Concavity in a coupling for the three-state quantum Potts model on a square

The bonds ⟨ij⟩ are 1–2, 1–4, 2–3, 3–4. Each site has one of three colours. A bond with equal colours has energy J, and each change of one site's colour has amplitude −h. Bound the lowest eigenvalue E(J) over the whole range given, and at its midpoint the ground-state mean O of dH/dJ, which is the number of bonds with equal colours.
  (a) h = 1; −6 ≤ J ≤ −2
  (b) h = 1; 2 ≤ J ≤ 4
  (c) h = 1; −4 ≤ J ≤ −2
  (d) h = 1; −4 ≤ J ≤ 0

Bounds are rounded outwards (lower ones down, upper ones up). Percentages come from the rounded numbers as printed.

(a) No off-diagonal element is positive, so by Perron–Frobenius some ground state is nonnegative and has every symmetry. Up to the site permutations (1 2 3 4) and (1 3), and renaming the colours, the amplitudes (with their weights) are ψ₁ on AAAA (3), ψ₂ on AAAB (24), ψ₃ on AABB (12), ψ₄ on AABC (24), ψ₅ on ABAB (6), ψ₆ on ABAC (12). The weight w counts the configurations that share an amplitude. H is symmetric for the squared norm Σ wψ², and ⟨H⟩ = Σ wψ(Hψ)/Σ wψ². On the amplitudes, H acts as
  (Hψ)₁ = 4Jψ₁ − 8ψ₂
  (Hψ)₂ = −ψ₁ + (−1 + 2J)ψ₂ − 2ψ₃ − 2ψ₄ − ψ₅ − ψ₆
  (Hψ)₃ = −4ψ₂ + 2Jψ₃ − 4ψ₄
  (Hψ)₄ = −2ψ₂ − 2ψ₃ + (−2 + J)ψ₄ − 2ψ₆
  (Hψ)₅ = −4ψ₂ − 4ψ₆
  (Hψ)₆ = −2ψ₂ − 4ψ₄ − 2ψ₅

For any positive ψ, the lowest level is a weighted average of the entry-by-entry ratios Hψ/ψ, as the overlap of ψ with that nonnegative ground state shows. So the least ratio is a lower bound (Barta). Barta's bound at the two ends:
  at J = −6, ψ = (50, 5, 2, 1, 1, 1) gives Hψ = (−1240, −123, −48, −24, −24, −16) and E ≥ −124/5 = −24.8
  at J = −2, ψ = (46, 20, 18, 13, 11, 10) gives Hψ = (−528, −229, −204, −148, −120, −114) and E ≥ −264/23 ≥ −11.48
A minimum of linear functions is concave, so in between E lies above the chord through these bounds: E ≥ −4.82 + 3.33J.

The trial state (14, 2, 1, 1, 1, 1) gives
  E ≤ [−672 − 1056 − 144 − 240 − 72 − 120 + (2352 + 192 + 24 + 24)J]/(588 + 96 + 12 + 24 + 6 + 12) = (−2304 + 2592J)/738,
so −18.140 ≤ E(−4) ≤ −17.17. The midpoint's ground state is a trial state at both ends, so E(midpoint ± s) ≤ E(midpoint) ± sO. Thus (−11.48 + 17.17)/2 ≤ O ≤ (−17.17 + 24.8)/2, or 2.845 ≤ O ≤ 3.815. Numerically (uncertified) E(−4) ≈ −17.321 and O ≈ 3.526, so the range is 28% of |O|.

(b) Now
  (Hψ)₁ = 4Jψ₁ − 8ψ₂
  (Hψ)₂ = −ψ₁ + (−1 + 2J)ψ₂ − 2ψ₃ − 2ψ₄ − ψ₅ − ψ₆
  (Hψ)₃ = −4ψ₂ + 2Jψ₃ − 4ψ₄
  (Hψ)₄ = −2ψ₂ − 2ψ₃ + (−2 + J)ψ₄ − 2ψ₆
  (Hψ)₅ = −4ψ₂ − 4ψ₆
  (Hψ)₆ = −2ψ₂ − 4ψ₄ − 2ψ₅

Barta's bound at the two ends:
  at J = 2, ψ = (16, 27, 25, 35, 53, 51) gives Hψ = (−88, −159, −148, −206, −312, −300) and E ≥ −5.92
  at J = 4, ψ = (7, 17, 14, 25, 59, 53) gives Hψ = (−24, −78, −56, −118, −280, −252) and E ≥ −252/53 ≥ −4.76
The chord gives E ≥ −7.08 + 0.58J.

The trial state (3, 6, 5, 8, 15, 14) gives
  E ≤ [−432 − 9216 − 3360 − 12672 − 7200 − 12432 + (108 + 1728 + 600 + 1536)J]/(27 + 864 + 300 + 1536 + 1350 + 2352) = (−45312 + 3972J)/6429,
so −5.340 ≤ E(3) ≤ −5.19. The ends then give (−4.76 + 5.19) ≤ O ≤ (−5.19 + 5.92), or 0.430 ≤ O ≤ 0.730. Numerically E(3) ≈ −5.200 and O ≈ 0.580, so the range is 52% of |O|.

(c) Now
  (Hψ)₁ = 4Jψ₁ − 8ψ₂
  (Hψ)₂ = −ψ₁ + (−1 + 2J)ψ₂ − 2ψ₃ − 2ψ₄ − ψ₅ − ψ₆
  (Hψ)₃ = −4ψ₂ + 2Jψ₃ − 4ψ₄
  (Hψ)₄ = −2ψ₂ − 2ψ₃ + (−2 + J)ψ₄ − 2ψ₆
  (Hψ)₅ = −4ψ₂ − 4ψ₆
  (Hψ)₆ = −2ψ₂ − 4ψ₄ − 2ψ₅

Barta's bound at the two ends:
  at J = −4, ψ = (46, 8, 5, 3, 3, 2) gives Hψ = (−800, −139, −84, −48, −40, −34) and E ≥ −400/23 ≥ −17.40
  at J = −2, ψ = (46, 20, 18, 13, 11, 10) gives Hψ = (−528, −229, −204, −148, −120, −114) and E ≥ −264/23 ≥ −11.48
The chord gives E ≥ −5.56 + 2.96J.

The trial state (15, 4, 3, 2, 1, 1) gives
  E ≤ [−1440 − 2976 − 864 − 960 − 120 − 216 + (2700 + 768 + 216 + 96)J]/(675 + 384 + 108 + 96 + 6 + 12) = (−6576 + 3780J)/1281,
so −14.440 ≤ E(−3) ≤ −13.98. The ends then give (−11.48 + 13.98) ≤ O ≤ (−13.98 + 17.4), or 2.500 ≤ O ≤ 3.420. Numerically E(−3) ≈ −14.022 and O ≈ 3.004, so the range is 31% of |O|.

(d) Now
  (Hψ)₁ = 4Jψ₁ − 8ψ₂
  (Hψ)₂ = −ψ₁ + (−1 + 2J)ψ₂ − 2ψ₃ − 2ψ₄ − ψ₅ − ψ₆
  (Hψ)₃ = −4ψ₂ + 2Jψ₃ − 4ψ₄
  (Hψ)₄ = −2ψ₂ − 2ψ₃ + (−2 + J)ψ₄ − 2ψ₆
  (Hψ)₅ = −4ψ₂ − 4ψ₆
  (Hψ)₆ = −2ψ₂ − 4ψ₄ − 2ψ₅

Barta's bound at the two ends:
  at J = −4, ψ = (46, 8, 5, 3, 3, 2) gives Hψ = (−800, −139, −84, −48, −40, −34) and E ≥ −400/23 ≥ −17.40
  at J = 0, ψ = (1, 1, 1, 1, 1, 1) gives Hψ = (−8, −8, −8, −8, −8, −8) and E ≥ −8
The chord gives E ≥ −8 + 2.35J.

The trial state (14, 6, 5, 4, 3, 3) gives
  E ≤ [−2016 − 6336 − 2400 − 3456 − 648 − 1224 + (2352 + 1728 + 600 + 384)J]/(588 + 864 + 300 + 384 + 54 + 108) = (−16080 + 5064J)/2298,
so −12.700 ≤ E(−2) ≤ −11.4. The ends then give (−8 + 11.4)/2 ≤ O ≤ (−11.4 + 17.4)/2, or 1.700 ≤ O ≤ 3.000. Numerically E(−2) ≈ −11.413 and O ≈ 2.218, so the range is 59% of |O|.